A sum of squares for a multi-spin Ising model in a transverse field on an infinite chain of period three

Each site has a spin ½ with Pauli matrices X, Y, Z, and a string is a product of these. H is the sum of h over all shifts of the site numbers by multiples of 3. Enclose the ground-state energy per cell, e₀, for
  (a) h = −3Z₃Z₄Z₅ − 3Z₂Z₃Z₄ − 3Z₁Z₂Z₃ − 5X₁ − 5X₂ − 5X₃
  (b) h = Z₃Z₄Z₅ + Z₂Z₃Z₄ + Z₁Z₂Z₃ − X₁ − X₂ − X₃

Bounds are rounded outwards (lower ones down, upper ones up). Unless stated otherwise, percentages come from the rounded numbers as printed.

(a) Giving each term its own lowest eigenvalue, e₀ ≥ −24. The aim is to write the energy as a constant plus squares A†A, whose means cannot be negative. H is unchanged by shifts. Average the ground state over them, and write ≃ between operators that then have equal means. In A†A, two strings with real coefficients leave a cross term only if they commute, and a relative factor i reverses that. Take
  A₁ = 10 − 3Z₃Z₄Z₅ − 3Z₂Z₃Z₄ − 5X₃ − 5X₄
    A₁² = 168 − 60Z₃Z₄Z₅ − 60Z₂Z₃Z₄ − 100X₃ − 100X₄ + 18Z₂Z₅ + 50X₃X₄ ≃ 168 − 60Z₃Z₄Z₅ − 60Z₂Z₃Z₄ − 100X₃ − 100X₁ + 18Z₂Z₅ + 50X₃X₄
  A₂ = 5X₃ − 5X₄ + 2iZ₁Z₂Y₃
    A₂†A₂ = 54 − 50X₃X₄ − 20Z₁Z₂Z₃
  A₃ = 5 − 6X₂ − 2iZ₁Y₂Z₃ − Z₂Z₅
    A₃†A₃ = 66 − 60X₂ − 10Z₂Z₅ − 24Z₁Z₂Z₃ + 4Z₁X₂Z₃Z₅
Let W = 3A₁² + 3A₂†A₂ + 5A₃†A₃, and compare it with the energy term by term:
operator | coefficient in W | in 60h
Z₃Z₄Z₅ | 3·(−60) = −180 | −180
Z₂Z₃Z₄ | 3·(−60) = −180 | −180
Z₁Z₂Z₃ | 3·(−20) + 5·(−24) = −180 | −180
X₁ | 3·(−100) = −300 | −300
X₂ | 5·(−60) = −300 | −300
X₃ | 3·(−100) = −300 | −300
Z₂Z₅ | 3·18 + 5·(−10) = 4 | 0
X₃X₄ | 3·50 + 3·(−50) = 0 | 0
Z₁X₂Z₃Z₅ | 5·4 = 20 | 0
1 | 3·168 + 3·54 + 5·66 = 996 | 0
So 60h ≃ W − 996 − 4Z₂Z₅ − 20Z₁X₂Z₃Z₅. As ⟨W⟩ ≥ 0 and no string's mean exceeds 1 in size, e₀ ≥ (−996 − 4 − 20)/60 = −17.

For an upper bound, start from the state with X₁ = X₂ = X₃ = 1, repeated every three sites. With c = cos θ and s = sin θ, U = exp(iθG/2) has U†PU = cP + i·sPG if P anticommutes with G. Apply U, with all its repeats, in turn for
  G = Z₂Y₃Z₄, c₁ = 40/41, s₁ = 9/41
  G = Y₃Z₄Z₅, c₂ = 40/41, s₂ = 9/41
  G = Z₁Y₂Z₃, c₃ = 40/41, s₃ = 9/41
Only products of the fixed strings have nonzero means in the starting state, so ⟨Z₃Z₄Z₅⟩ = c₁s₂c₃ = 14400/68921, ⟨Z₂Z₃Z₄⟩ = s₁c₂c₃ = 14400/68921, ⟨Z₁Z₂Z₃⟩ = c₁c₂s₃ = 14400/68921, ⟨X₁⟩ = ⟨X₂⟩ = ⟨X₃⟩ = c₁c₂c₃ = 64000/68921. This gives ⟨h⟩ = −3·(14400/68921) − 3·(14400/68921) − 3·(14400/68921) − 5·(64000/68921) − 5·(64000/68921) − 5·(64000/68921) ≤ −15.8094.

Hence −17 ≤ e₀ ≤ −15.8094, a gap of 7.5% of the trial energy's depth below the spectrum's mean (at 0). A ring of 12 sites gives −15.942 (uncertified). Of the unrounded lower bound's slack in that ring, in shares rounded to add up, the squares in turn hold 21%, 11%, 31%, and the leftover terms 37%.

(b) Term by term, e₀ ≥ −6. Average as before. Take
  A₁ = 10 + 4Z₃Z₄Z₅ + 3Z₁Z₂Z₃ − 9X₃ + 4iZ₂Y₃Z₄ + 2Z₂Z₅
    A₁†A₁ = 226 + 80Z₃Z₄Z₅ + 60Z₁Z₂Z₃ − 180X₃ + 40Z₂Z₅ + 24Z₁Z₂Z₄Z₅ − 4Z₂X₃Z₅ + 88Z₂Z₃Z₄ + 24Z₁X₃Z₄ + 12Z₁Z₃Z₅
  A₂ = 5 + 2Z₁Z₂Z₃ − 4X₂ − 3Z₂Z₅
    A₂² = 54 + 20Z₁Z₂Z₃ − 40X₂ − 30Z₂Z₅ − 12Z₁Z₃Z₅
  A₃ = 1 + 10Z₃Z₄Z₅ − 3iZ₂Z₃Y₄ − 7iZ₃Z₄Y₅ + 5Z₃Z₆
    A₃†A₃ = 184 + 20Z₃Z₄Z₅ + 10Z₃Z₆ − 60Z₂X₄Z₅ − 140X₅ + 100Z₄Z₅Z₆ ≃ 184 + 20Z₃Z₄Z₅ + 10Z₃Z₆ − 60Z₂X₄Z₅ − 140X₂ + 100Z₁Z₂Z₃
  A₄ = 9 + 6Z₂Z₃Z₄ − 8X₄ − 2iZ₁Z₂Y₃ − iZ₂Z₃Y₄ + 5iZ₃Y₄Z₅
    A₄†A₄ = 211 + 92Z₂Z₃Z₄ − 156X₄ − 24Z₁X₃Z₄ + 60Z₂X₄Z₅ + 80Z₃Z₄Z₅ − 10Z₂Z₅ ≃ 211 + 92Z₂Z₃Z₄ − 156X₁ − 24Z₁X₃Z₄ + 60Z₂X₄Z₅ + 80Z₃Z₄Z₅ − 10Z₂Z₅
  A₅ = 4 − 3X₁ − 3Z₁Z₂Z₄Z₅
    A₅² = 34 − 24X₁ − 24Z₁Z₂Z₄Z₅
Let W = A₁†A₁ + A₂² + A₃†A₃ + A₄†A₄ + A₅²:
operator | in W | in 180h
Z₃Z₄Z₅ | 80 + 20 + 80 = 180 | 180
Z₂Z₃Z₄ | 88 + 92 = 180 | 180
Z₁Z₂Z₃ | 60 + 20 + 100 = 180 | 180
X₁ | −156 − 24 = −180 | −180
X₂ | −40 − 140 = −180 | −180
X₃ | −180 | −180
Z₂Z₅ | 40 − 30 − 10 = 0 | 0
Z₁Z₂Z₄Z₅ | 24 − 24 = 0 | 0
Z₂X₃Z₅ | −4 | 0
Z₁X₃Z₄ | 24 − 24 = 0 | 0
Z₁Z₃Z₅ | 12 − 12 = 0 | 0
Z₃Z₆ | 10 | 0
Z₂X₄Z₅ | −60 + 60 = 0 | 0
1 | 226 + 54 + 184 + 211 + 34 = 709 | 0
So 180h ≃ W − 709 + 4Z₂X₃Z₅ − 10Z₃Z₆. Thus e₀ ≥ (−709 − 4 − 10)/180 = −241/60 ≥ −4.0167.

For an upper bound, take these blocks side by side (unnormalized, with Z = 1 on ↑), repeated every three sites:
  |↑⟩ + 5|↓⟩ on site 1, with ⟨X₁⟩ = 5/13, ⟨Z₁⟩ = −12/13
  5|↑⟩ + |↓⟩ on site 2, with ⟨X₂⟩ = 5/13, ⟨Z₂⟩ = 12/13
  5|↑⟩ + |↓⟩ on site 3, with ⟨X₃⟩ = 5/13, ⟨Z₃⟩ = 12/13
A term's mean is the product of its parts' means in the blocks. This gives ⟨h⟩ = (12/13)·(−12/13)·(12/13) + (12/13)·(12/13)·(−12/13) + (−12/13)·(12/13)·(12/13) − 5/13 − 5/13 − 5/13 = −7719/2197 ≤ −3.5134.

Hence −4.0167 ≤ e₀ ≤ −3.5134, a gap of 14% of the trial energy's depth below the spectrum's mean (at 0). A ring of 12 sites gives −3.631. The squares hold 17%, 9%, 28%, 21%, 12%, and the leftover terms 13%.